Closing an energy window from both sides: 11 electrons in 8 orbitals of the radical [O]OS with its O2–S bond stretched to 2.15 Å

The radical HO₂S (SMILES [O]OS, with its heavy atoms numbered from the left), with its O2–S bond stretched from 1.67 to 2.15 Å. It lies in the xy plane. Bond lengths in Å: O1–O2 1.29; S–H 1.34. We keep 11 electrons in 8 localized ROHF/def2-SVP orbitals of the doublet, and freeze the other 22. Filled in the mean field: 1 = sp(O2), 2 = σ(S–H), 3 = πz(O1–O2), 4 = p(O1), 5 = σ(O2–S). Half filled: 6 = πz*(O1–O2). Empty: 7 = σ*(O2–S), 8 = σ*(S–H).

H = Σ h_pq E_pq + ½ Σ (pq|rs)(E_pq E_rs − δ_qr E_ps), where E_pq = a_p†a_q + b_p†b_q, and a and b annihilate up and down electrons. Our bounds are for this finite model, defined by these rounded integrals, with h_pq = h_qp, (pq|rs) = (qp|rs) = (rs|pq) and all others zero. Repulsion integrals under 12 were replaced by their mean field. All energies are in millihartree.
h11 = −5720, h22 = −3358, h33 = −5290, h44 = −4419, h55 = −4893, h66 = −4508, h77 = −3898, h88 = −2562, h12 = −26, h14 = −60, h15 = −285, h17 = −35, h24 = −5, h25 = −91, h27 = 90, h28 = −119, h36 = 265, h45 = 267, h47 = −68, h48 = 35, h57 = −974, h58 = 20, h78 = 177
(11|11) = 891, (11|22) = 230, (11|33) = 684, (11|44) = 331, (11|55) = 562, (11|66) = 398, (11|77) = 441, (11|88) = 221, (22|22) = 642, (22|33) = 210, (22|44) = 162, (22|55) = 295, (22|66) = 164, (22|77) = 338, (22|88) = 549, (33|33) = 692, (33|44) = 411, (33|55) = 533, (33|66) = 477, (33|77) = 412, (33|88) = 207, (44|44) = 764, (44|55) = 312, (44|66) = 670, (44|77) = 282, (44|88) = 165, (55|55) = 597, (55|66) = 345, (55|77) = 473, (55|88) = 286, (66|66) = 728, (66|77) = 296, (66|88) = 165, (77|77) = 444, (77|88) = 326, (88|88) = 531
(13|13) = 104, (15|15) = 60, (16|16) = 24, (17|17) = 44, (27|27) = 17, (28|28) = 130, (35|35) = 30, (36|36) = 112, (37|37) = 14, (46|46) = 34, (47|47) = 32, (57|57) = 160, (78|78) = 16
(11|15) = −18, (11|17) = −30, (11|25) = 15, (11|27) = −16, (11|36) = −157, (11|45) = −32, (11|47) = −13, (11|57) = 218, (11|58) = −13, (11|78) = −28, (22|15) = 14, (22|17) = 19, (22|28) = −39, (22|36) = −25, (22|45) = 21, (22|47) = −40, (22|57) = −73, (22|58) = 18, (33|15) = 15, (33|27) = −12, (33|28) = 16, (33|36) = −110, (33|45) = −36, (33|57) = 193, (33|58) = −15, (33|78) = −24, (44|17) = −15, (44|28) = 16, (44|36) = 122, (44|45) = −26, (44|47) = 110, (44|48) = −19, (44|57) = 69, (44|78) = −12, (55|15) = 55, (55|17) = 35, (55|25) = 17, (55|27) = −17, (55|28) = 40, (55|36) = −98, (55|45) = −16, (55|47) = −27, (55|57) = 133, (55|78) = −24, (66|28) = 14, (66|36) = 112, (66|45) = −26, (66|47) = 88, (66|48) = −15, (66|57) = 95, (66|78) = −14, (77|15) = 26, (77|17) = 23, (77|28) = 55, (77|36) = −62, (77|47) = −30, (77|57) = 41, (88|15) = 13, (88|17) = 19, (88|28) = −57, (88|36) = −22, (88|45) = 19, (88|47) = −36, (88|57) = −67, (88|58) = 16
(13|16) = −49, (13|35) = 23, (15|17) = 49, (15|57) = 14, (27|78) = 14, (28|57) = −24, (34|46) = 14, (35|37) = 18, (35|56) = −13, (36|47) = 38, (36|57) = −52, (45|57) = −29, (47|57) = 13, (57|58) = −13, (57|78) = −13

We want a narrow window on the energy E of the lowest doublet. Is the lower bound or the trial state more at fault? The variational 2-RDM (two-electron reduced density matrix) lower bound, or bootstrap, is a semidefinite program. Its unknowns are the one- and two-body moments (expectation values), and it minimizes ⟨H⟩ under conditions that the true state meets. The moments that it finds, the minimizer, need not be those of any state. They can be taken real, and averaged over spin rotations and the changes of orbitals' signs that leave H unchanged. For an open shell, averaging over rotations makes the program smaller but the bound weaker. We start with the sum rules ⟨N⟩ = 11, ⟨E_pq N⟩ = 11⟨E_pq⟩ and ⟨S²⟩ = ¾, and with ⟨O†O⟩ ≥ 0 for every O that removes two electrons (the P condition), adds two (Q) or moves one (G). At each step we try further conditions, going on to larger ones, up to a limit, if none gains much. We shortlist them by their results, and from that list keep the cheapest that gains at least two thirds as much as the best. We then try some larger trial states, and take the smallest that would gain more than that condition did. As if full CI were out of reach, we allow at most 856 coefficients.

For orbital 1, say, α1 = a1†a1, β1 = b1†b1, α1′ = 1 − α1, n1 = E11, m1 = 2 − n1, S1 is its spin, and z1, s1 and d1 project on zero, single and double occupation. A configuration lists the number of electrons in each orbital. The upper bound comes from a cheap configuration-interaction (CI) trial state, here CI in the configurations 22222100, 22220120, 20222102, 22112210, 22121210, 21221111 and 02222120, at −29864.403. Its main configurations, with their weights rounded down, are 22222100 94.6%, 22220120 3.1%, 22112210 1.1%, 20222102 0.73%, 22121210 0.24%, 21221111 0.06%. We start from the minimizer's likeliest configuration, and add others, now and later, in order of their gains in perturbation theory. Numbers are computed in floating point unless they are called proved. Proved bounds are rounded outwards. Unproved energies and gains can be off by 1 in their last digit, as we round them so that they add up. Working uses the printed numbers, an expectation value given without working uses the unrounded moments, and a 0 may be a small number rounded.

Step 1. P, Q and G give −29894.306, which leaves a gap of 29.903. We show a few of the moments, rounded, in units of 10⁻⁴. We mostly pick ones that differ a lot from the trial state's, or that a test below depends on.
moment | meaning | trial state | minimizer
m4 | holes in p(O1) | 114 | 1307
n7 | electrons in σ*(O2–S) | 785 | 2891
s6 | πz*(O1–O2) singly occupied | 9861 | 9115
m2n7 | holes in σ(S–H) times electrons in σ*(O2–S) | 6 | 379
m2n8 | holes in σ(S–H) times electrons in σ*(S–H) | 299 | 400
E51 | an electron from sp(O2) to σ(O2–S) | 0 | 494
E63 | an electron from πz(O1–O2) to πz*(O1–O2) | 0 | 1281
Against the trial state, the minimizer changes the terms of H that move no electrons by +95.94. Among the others, it saves most on moving an electron from sp(O2) to σ(O2–S) (−19.51), then an electron from πz(O1–O2) to πz*(O1–O2) (−18.97), then an electron from p(O1) to σ(O2–S) (−16.28).

Erdahl's T1 condition is ⟨O†O + OO†⟩ ≥ 0 for any sum O of products of three annihilators. The three-body terms cancel. T2 is like T1, but for products of a creator followed by two annihilators. The negative eigenvalues of the whole T1 matrix, over spin orbitals, add up to −1610 in those units, with most weight on products of the orbitals 278 (23%), 567 (8%), 577 (6%) and 277 (6%). Those of T2 add up to −10356, led by 5†28 (4%), 5†56 (3%), 6†57 (3%) and 4†28 (3%).

To find the numbered tests, we scan thousands of simple inequalities at the minimizer, and pick a few that it breaks, favouring short ones with a large estimated gain.

(1) X = α7 + α8 + β8 − α2′ − β2′ takes integer values, so X(X − 1) ≥ 0.
⟨½X(X − 1)⟩ = ⟨α2′ + β2′ + α2′β2′ − α2′α7 − β2′α7 − α2′α8 − β2′α8 − α2′β8 − β2′β8 + α7α8 + α7β8 + α8β8⟩ = 110 + 110 + 104 − 95 − 95 − 101 − 99 − 99 − 101 + 46 + 55 + 97 = −68, which is impossible. The trial state gives 0.

Braces limit O to some orbitals. Three sets in braces give the orbitals for each of O's three factors. Doublet or quartet limits O to that spin. We can ask that a few orbitals have a positive reduced density matrix, with only the electron numbers and spins that the other orbitals can complete. Its higher moments are new unknowns, shared with any other condition on those orbitals.
A condition's cost is its number of Lagrange multipliers: one for an equation or inequality, and r(r + 1)/2 for each spin block with r rows, which makes 6304 for P, Q and G. Its least eigenvalue is that of its matrix at the current minimizer, in the moments' units, with a row for each distinct product of operators. Its gain is the rise in the bound when we add it and solve again. A density matrix has a row for each allowed state. Higher moments are chosen to make the least eigenvalue as large as possible, even where kept conditions share them.
To search for good orbitals for a type of condition, we estimate the gains of many choices, solve with up to three of the most promising, and list the best. Other candidates may just take the orbitals of a numbered test. In all we solve with 9 conditions, and list 5.
condition | cost | least eigenvalue | gain
density matrix of {2,7,8} | 104 | −3.8 | 0.999
quartet T2 on {2,4,5,7,8}†{2,8}{5,8} | 120 | −57 | 0.715
(1) for every choice of orbitals | 168 | – | 0.274
T1 on {2,5,7,8} | 220 | −51 | 0.769
T2 on {2,5,8} | 423 | −38 | 0.452
We keep the density matrix of {2,7,8}, and the gap falls to 28.904.

We can also lower the upper bound. The trial state has 13 coefficients, one for each spin-adapted configuration, and we try some with more.
trial state | coefficients | fall in energy
the same CI with 22211120, 12221120, 22221110, 22122200, 20220122, 22120220, 22220111 and 22202120 added | 25 | 12.987
CI with a fixed number of electrons in each group of orbitals (2 in {1}, 2 in {2,8}, 2 in {3}, 3 in {4,6}, 2 in {5,7}) | 34 | −7.058
multireference CISD (up to two electrons moved from 22222100 or 22220120) | 336 | 20.849
CISDT (up to three electrons moved from 22222100) | 608 | 22.646
We move to the same CI with 22211120, 12221120, 22221110, 22122200, 20220122, 22120220, 22220111 and 22202120 added, at −29877.390, and the gap falls to 15.917.

Step 2.
moment | meaning | trial state | minimizer
m4 | holes in p(O1) | 235 | 1310
n7 | electrons in σ*(O2–S) | 1468 | 2885
m4n7 | holes in p(O1) times electrons in σ*(O2–S) | 330 | 1742
S5·S6 | spin correlation of σ(O2–S) and πz*(O1–O2) | −5 | 143
E63 | an electron from πz(O1–O2) to πz*(O1–O2) | 300 | 1297

The negative eigenvalues of T1 add up to −1126, led by 567 (18%), 467 (8%), 577 (8%) and 248 (7%). Those of T2 add up to −7764, led by 5†56 (5%), 6†57 (5%), 3†57 (3%) and 4†57 (3%).

(2) Let T = S3 + S6, the spin of πz(O1–O2) and πz*(O1–O2), and R = S − T. They must couple to spin ½, so T·S = ½(S² + T² − R²) is 0 if T² = 0, and otherwise has these ranges: T² = ¾, −¼ to ¾; T² = 2, −½ to 1. So T² − T·S ≥ 0.
⟨T·R⟩ = ⟨S1·S3 + S2·S3 + S3·S4 + S3·S5 + S3·S7 + S3·S8 + S1·S6 + S2·S6 + S4·S6 + S5·S6 + S6·S7 + S6·S8⟩ = −1 + 0 + (−49) + (−8) + 47 + (−4) + 12 + (−16) + 55 + 143 + (−123) + (−2) = 54
With T·S = T² + T·R, ⟨T² − T·S⟩ = ⟨−T·R⟩ = −54, which is impossible. The trial state gives 0.3.

(3) X = β6 + α7 − α1′ − α4′ − α5′ takes integer values, so X(X − 1) ≥ 0.
⟨½X(X − 1)⟩ = ⟨α1′ + α4′ + α5′ + α1′α4′ + α1′α5′ − α1′β6 − α1′α7 + α4′α5′ − α4′β6 − α4′α7 − α5′β6 − α5′α7 + β6α7⟩ = 89 + 655 + 771 + 1 + 1 − 57 − 85 + 8 − 542 − 611 − 509 − 748 + 992 = −35, which is impossible. The trial state gives 1.3.

We solve with 11 conditions, and list 8.
condition | cost | least eigenvalue | gain
(2) alone | 1 | – | 0.077
(3) alone | 1 | – | 0.027
(2) for every choice of orbitals | 28 | – | 0.077
T1 on {2,5,7,8} | 220 | −8.8 | 0.111
T1 on {2,4,7,8} | 220 | −21 | 0.116
T1 on {7,8}{2,7,8}{4,5,8} | 259 | −28 | 0.313
quartet T2 on {1,2,4,5,7,8}†{2,7,8}{5,7,8} | 666 | −29 | 0.523
density matrix of {4,5,6,7} | 847 | −8.5 | 1.157
We keep the density matrix of {4,5,6,7}, and the gap falls to 14.760.

trial state | coefficients | fall in energy
the same CI with 22212110 and 22111220 added | 29 | 3.921
the same CI with 22212110, 22111220, 12212120, 12222110, 21221120, 22102220, 20112212 and 20222120 added | 39 | 9.195
CI with at most one singly occupied orbital | 168 | −20.607
multireference CISD (up to two electrons moved from 22222100 or 22220120) | 336 | 7.862
We move to the same CI with 22212110 and 22111220 added, at −29881.311, and the gap falls to 10.839.

Step 3.
moment | meaning | trial state | minimizer
m4 | holes in p(O1) | 568 | 1190
n7 | electrons in σ*(O2–S) | 1811 | 2793
m2n8 | holes in σ(S–H) times electrons in σ*(S–H) | 298 | 366
E63 | an electron from πz(O1–O2) to πz*(O1–O2) | 830 | 1319
E74m2 | an electron from p(O1) to σ*(O2–S), times holes in σ(S–H) | 0 | −63
Against the trial state, the minimizer changes the terms of H that move no electrons by +50.40. Among the others, it saves most on moving an electron from πz(O1–O2) to πz*(O1–O2) (−11.00), then an electron from sp(O2) to σ(O2–S) (−9.52), then an electron from p(O1) to σ(O2–S) (−7.44).

The negative eigenvalues of T1 add up to −693, led by 248 (11%), 478 (11%), 238 (9%) and 477 (9%). Those of T2 add up to −5151, led by 3†57 (4%), 4†57 (3%), 4†28 (3%) and 7†28 (3%).

(4) This tests the amplitude for moving an electron from p(O1) to σ*(O2–S) with the T1 operators u = a2b4a8, v = a2b7a8 and w = a2a7b8, writing (u,v) for ⟨u†v + vu†⟩.
(u,u) = ⟨α2β4α8 + α2′β4′α8′⟩ = ⟨α8 + α2′β4′ − α2′α8 − β4′α8⟩ = 102 + 33 − 94 − 37 = 4
(v,v) = ⟨α2β7α8 + α2′β7′α8′⟩ = ⟨α2′ − α2′β7 − α2′α8 + β7α8⟩ = 102 − 30 − 94 + 30 = 8
(w,w) = ⟨α2α7β8 + α2′α7′β8′⟩ = ⟨α2′ − α2′α7 − α2′β8 + α7β8⟩ = 102 − 30 − 89 + 30 = 13
(u,v) = ⟨−b7†b4α2′ + b7†b4α8⟩ = −(−19) + (−9) = 10
(u,w) = ⟨−a7†b8†b4a8⟩ = 6
(v,w) = ⟨−a7†b8†b7a8⟩ = −9
For O = 2u − 2v − w, (O,O) = 4(4) + 4(8) + 13 − 8(10) − 4(6) + 4(−9) = −79, which is impossible. The trial state gives 13.5. Mixing in 79/92.5 ≈ 85% of the trial state would repair it, so alone it can close at most that much of the gap.

(5) X = m2 + m3 − n8, or 4 less the electrons in σ(S–H), πz(O1–O2) and σ*(S–H), takes integer values, so X² ≥ X.
⟨X⟩ = ⟨m2 + m3 − n8⟩ = 205 + 721 − 204 = 722
⟨X²⟩ = ⟨m2 + m3 + n8 + 2 z2 + 2 z3 + 2 d8 + 2 m2m3 − 2 m2n8 − 2 m3n8⟩ = 205 + 721 + 204 + 2(92) + 2(12) + 2(89) + 2(6) − 2(366) − 2(48) = 700
⟨½X(X − 1)⟩ = ½(700) − ½(722) = −11, which is impossible. The trial state gives 4.3. So alone it can close at most 11/15.3 ≈ 72% of the gap.

We solve with 16 conditions, and list 9. From a long list like this one we also drop some at random, but never the best of all.
condition | cost | least eigenvalue | gain
(5) alone | 1 | – | 0.013
(4) alone | 1 | – | 0.044
(4) with any coefficients | 6 | −8.4 | 0.050
(5) for every choice of orbitals | 56 | – | 0.013
T2 on {2,5,8} | 423 | −5.0 | 0.060
quartet T2 on {1,2,4,5,7,8}†{2,7,8}{5,7,8} | 666 | −28 | 0.460
density matrix of {2,5,7,8} | 847 | −0.49 | 0.590
quartet T2 on {2,3,4,5,6,7,8}†{2,5,7,8}{4,5,7,8} | 2485 | −32 | 0.653
T1 on {1,2,4,5,7,8} | 2695 | −36 | 0.714
We keep the density matrix of {2,5,7,8}, and the gap falls to 10.249.

trial state | coefficients | fall in energy
the same CI with 22102220, 12212120, 12222110 and 20112212 added | 36 | 4.694
the same CI with 22102220, 12212120, 12222110, 20112212, 21221120, 12112220, 20211122 and 20222120 added | 43 | 6.039
CISD (up to two electrons moved from 22222100) | 208 | 0.435
CISDT (up to three electrons moved from 22222100) | 608 | 5.738
We move to the same CI with 22102220, 12212120, 12222110 and 20112212 added, at −29886.005, and the gap falls to 5.555.

Step 4.
moment | meaning | trial state | minimizer
m4 | holes in p(O1) | 879 | 1176
n7 | electrons in σ*(O2–S) | 2330 | 2765
m4n7 | holes in p(O1) times electrons in σ*(O2–S) | 1207 | 1579
E54 | an electron from p(O1) to σ(O2–S) | −529 | −672
E63 | an electron from πz(O1–O2) to πz*(O1–O2) | 1058 | 1299

The negative eigenvalues of T1 add up to −523, led by 478 (15%), 477 (11%), 578 (11%) and 248 (9%). Those of T2 add up to −4017, led by 3†57 (4%), 4†28 (3%), 6†57 (2%) and 5†56 (2%).

(6) This tests the amplitude for moving an electron from p(O1) to σ(O2–S) with the T1 operators u = a4a7a8 and v = a5a7a8.
(u,u) = ⟨α4α7α8 + α4′α7′α8′⟩ = ⟨α4′ − α4′α7 − α4′α8 + α7α8⟩ = 588 − 560 − 42 + 17 = 3
(v,v) = ⟨α5α7α8 + α5′α7′α8′⟩ = ⟨α5′ − α5′α7 − α5′α8 + α7α8⟩ = 745 − 730 − 15 + 17 = 17
(u,v) = ⟨−a5†a4 + a5†a4α7 + a5†a4α8⟩ = −(−336) + (−319) + 10 = 27
For O = u − v, (O,O) = 3 + 17 − 2(27) = −34, which is impossible. The trial state gives 6.4. So alone it can close at most 34/40.4 ≈ 84% of the gap.

T2′ extends T2 by letting each of its two squares add its own single annihilators, on any of the same orbitals, to O.
We solve with 10 conditions, and list 6.
condition | cost | least eigenvalue | gain
(6) alone | 1 | – | 0.043
(6) with any coefficients | 3 | −18 | 0.043
T2 on {2,4,8} | 423 | −7.4 | 0.007
density matrix of {2,3,6,8} | 847 | −0.68 | 0.217
T1 on {1,2,4,5,7,8} | 2695 | −23 | 0.406
T2′ on {2,3,6,8} | 2928 | −16 | 0.077
We keep T1 on {1,2,4,5,7,8}, and the gap falls to 5.149.

trial state | coefficients | fall in energy
the same CI with 12112220 and 21221120 added | 40 | 0.945
the same CI with 12112220, 21221120, 20211122 and 20212112 added | 44 | 1.394
the same CI with 12112220, 21221120, 20211122, 20212112, 20222120, 10221122, 12221111 and 20122202 added | 53 | 1.875
CISDT (up to three electrons moved from 22222100) | 608 | 1.044
We move to the same CI with 12112220 and 21221120 added, at −29886.950, and the gap falls to 4.204.

Step 5.
moment | meaning | trial state | minimizer
m4 | holes in p(O1) | 941 | 1133
n7 | electrons in σ*(O2–S) | 2441 | 2741
s6 | πz*(O1–O2) singly occupied | 9393 | 9243
E51 | an electron from sp(O2) to σ(O2–S) | 391 | 456
E63 | an electron from πz(O1–O2) to πz*(O1–O2) | 1113 | 1302
Against the trial state, the minimizer changes the terms of H that move no electrons by +17.98. Among the others, it saves most on moving an electron from πz(O1–O2) to πz*(O1–O2) (−3.81), then an electron from sp(O2) to σ(O2–S) (−2.49), then a pair from σ(S–H) to σ*(S–H) (−2.37).

The negative eigenvalues of T1 add up to −310, led by 268 (22%), 477 (20%), 238 (11%) and 377 (10%). Those of T2 add up to −3514, led by 3†57 (5%), 6†57 (4%), 5†56 (3%) and 5†35 (2%).

We solve with 13 conditions, and list 9.
condition | cost | least eigenvalue | gain
density matrices of {2,3,6}, {2,5,6}, {3,6,7} and {6,7,8} | 416 | −2.2 | 0.285
T2′ on {3,6,7} | 606 | −4.6 | 0.032
density matrix of {2,3,6,8} | 847 | −0.32 | 0.024
T1 on {2,3,6,7,8} | 875 | −19 | 0.008
quartet T2 on {1,2,3,4,5,6,7}†{2,7,8}{4,7,8} | 903 | −11 | 0.044
T2 on {3,4,5,6} | 2380 | −9.5 | 0.035
T1 on {1,2,3,4,5,6,7} | 6958 | −51 | 0.137
T2 on {3,4,5,6,7} | 9150 | −133 | 0.522
T2′ on {3,4,5,6,7}†{3,4,5,7}{3,4,5,6,7} | 9790 | −95 | 0.586
We keep T2 on {3,4,5,6,7}, and the gap falls to 3.682.

trial state | coefficients | fall in energy
the same CI with 20211122 and 20212112 added | 44 | 0.449
the same CI with 20211122, 20212112, 20222120 and 10221122 added | 47 | 0.736
the same CI with 20211122, 20212112, 20222120, 10221122, 20122202, 12221111, 20221112 and 11222120 added | 57 | 1.081
multireference CISD (up to two electrons moved from 22222100, 22220120 or 22112210) | 534 | 1.031
We move to the same CI with 20211122, 20212112, 20222120 and 10221122 added, at −29887.686, and the gap falls to 2.946.

Step 6.
moment | meaning | trial state | minimizer
m4 | holes in p(O1) | 983 | 1136
n7 | electrons in σ*(O2–S) | 2508 | 2722
s6 | πz*(O1–O2) singly occupied | 9377 | 9238
E51 | an electron from sp(O2) to σ(O2–S) | 401 | 452
E63 | an electron from πz(O1–O2) to πz*(O1–O2) | 1144 | 1284

The negative eigenvalues of T1 add up to −75, led by 268 (51%), 238 (28%), 578 (3%) and 478 (3%). Those of T2 add up to −1523, led by 7†28 (4%), 8†68 (3%), 5†56 (3%) and 6†28 (3%).

We solve with 9 conditions, and list 7.
condition | cost | least eigenvalue | gain
T2 on {1,4,5,7} | 2380 | −5.9 | 0.014
T1 on {1,2,3,4,5,7,8} | 6958 | −1.8 | 0.020
T2′ on {3,4,5,6,7}†{3,4,5,7}{3,4,5,6,7} | 9790 | −10 | 0.115
quartet T2 on {1,2,3,4,5,6,7,8}†{2,4,5,6,7,8}{3,4,5,6,7,8} | 14196 | −9.9 | 0.063
all of T1 | 15792 | −25 | 0.032
T2′ on {1,3,4,5,6,7} | 30201 | −60 | 0.427
T2 on {2,3,4,5,6,7,8}†{2,4,5,7,8}{4,5,6,7,8} | 34006 | −22 | 0.159
We keep T2′ on {1,3,4,5,6,7}, and the gap falls to 2.519.

trial state | coefficients | fall in energy
the same CI with 20122202 and 20111222 added | 50 | 0.201
the same CI with 20122202, 20111222, 20221112 and 12221111 added | 57 | 0.368
multireference CISD (up to two electrons moved from 22222100, 22220120 or 22112210) | 534 | 0.295
CI with at most three singly occupied orbitals | 728 | 0.469
We move to CI with at most three singly occupied orbitals, at −29888.155, and the gap falls to 2.050.

We stop here, at our limit of six steps.

These six additions cost 43844. Leaving out each addition in turn would lose 0.000, 0.021, 0.101, 0.193, 0.000 and 0.427. So T2 on {3,4,5,6,7}, for one, could now be dropped. For comparison, with the last trial state, P, Q and G would leave 3.607 with all of T1 at a cost of 15792, or 1.238 with all of T2′ at a cost of 164856.

For the member of the multiplet with Sz = S, which S₊ annihilates, instead of the average over rotations, P, Q and G alone would cost 18200 and leave an energy gap of 3.942.

For the conditions that we kept, the Lagrange multipliers write H as a constant plus terms with nonnegative expectation values (a sum-of-squares certificate, too long to print). Rounding them and the trial state, checking in exact arithmetic and rounding the result outwards proves −29890.206 ≤ E ≤ −29888.154.
Evaluating the certificate in the trial state shows where the remaining gap is, rounded so as to add up: 0.008 in P, 0.155 in Q, 0.966 in G, 0.002 in the density matrix of {2,7,8}, 0.022 in the density matrix of {4,5,6,7}, 0.459 in the density matrix of {2,5,7,8}, 0.217 in T1 on {1,2,4,5,7,8} and 0.221 in T2′ on {1,3,4,5,6,7}. The other condition has under 0.001. Full CI, which is affordable here, gives −29889.234, so 1.079 of the gap is the trial state's own error.